A one-dimensional cluster A₂B with contact forces

The real line holds two bosons A of mass 1 and one particle B of mass 4. H = Σpᵢ²/2mᵢ + Σgᵢⱼδ(xᵢ − xⱼ) over three pairs (ħ = 1), where g(AA) = −3 and g(AB) = −2. Is A₂B stable, and where is the bottom E of its spectrum?

Decimal bounds, including those on the margin of stability, are rounded outwards (lower ones down, upper ones up). Percentages come from the printed bounds.

A pair of reduced mass μ has the cusp exp(−κ|x|), with κ = −μg: κ(AA) = 3 × 1/2 = 3/2 and κ(AB) = 2 × 4/5 = 8/5. So A₂ is bound at −½ × 3/2 × 3 = −9/4 and AB is bound at −½ × 8/5 × 2 = −8/5.

Hall–Post: the internal kinetic energy is the sum of the pairs' relative ones with weights (mᵢ + mⱼ)/6, and each weight divides that pair's energy. That gives E ≥ −(9/4)/(1/3) − 2 × (8/5)/(5/6) = −1059/100 = −10.5900.

Barta: E is at least the least Hψ/ψ of any positive ψ. The product ψ of the three cusps cancels every δ, and decays in each gap at the rate a = Σκ of the pairs spanning it. With vᵢ = −∂ᵢ ln ψ/mᵢ, the two orderings up to reflection have
ordering | a | v | Hψ/ψ = −Σ½mv² | probability
AAB | 31/10, 16/5 | −31/10, −1/10, 4/5 | −961/200 − 1/200 − 32/25 = −609/100 | 31/47
ABA | 31/10, 31/10 | −31/10, 0, 31/10 | −961/200 − 961/200 = −961/100 | 16/47
The least value, in ABA, proves E ≥ −961/100 = −9.6100. The probabilities go as 1/Πa, halved for ABA with no separate mirror image, and averaging gives E ≤ −6851/940 ≤ −7.2882.

The v need not be a gradient. Squaring ∂ᵢ + mᵢvᵢ proves E ≥ −max Σ½mv² whenever the separation speeds of two neighbours, before and after their exchange, add up to at least −2g: 6 for AA and 4 for AB. The optimum rounds to this, with v reversed and negated in mirror images.
ordering | v | Σ½mv²
AAB | −3.35, −0.35, 0.93 | 7.4023
ABA | −2.72, 0, 2.72 | 7.3984
In AAB, for instance, AA has 2 × 3 = 6 and AB has 1.28 + 2.72 = 4 with ABA. Hence E ≥ −7.4023.

For an upper bound, let the rate in a gap depend freely on the two groups that it separates: a = 3 for A–AB and 3.5 for B–A₂.
ordering | probability | v | Σ½mv² | contacts Σga
AAB | 0.6316 | −3, −0.5, 0.875 | 6.156 | −9 − 7 = −16
ABA | 0.3684 | −3, 0, 3 | 9.000 | −6 − 6 = −12
The unrounded entries give E ≤ −7.3223, and sums of 3, 8 and 24 such functions, with identical particles told apart and then symmetrized, give −7.3373, −7.3572 and −7.3593 (0.70 s).

Against E ≤ −7.3593, relative gaps are 44% for Hall–Post, 31% for Barta and 0.56% for the unrounded v, whose bound is −7.4007 (7 ms). Uncertified, the optimum's multipliers (and the trial state) give probability 0.595 (0.619) to AAB and 0.405 (0.381) to ABA, while ⟨δ⟩ is 1.99 (1.97) for AA and 2.20 (2.20) for AB.

Thresholds are −9/4 for B + A₂ and −8/5 for A + AB. So A₂B is stable, by at least 5.1093 and at most 5.1507, against B + A₂.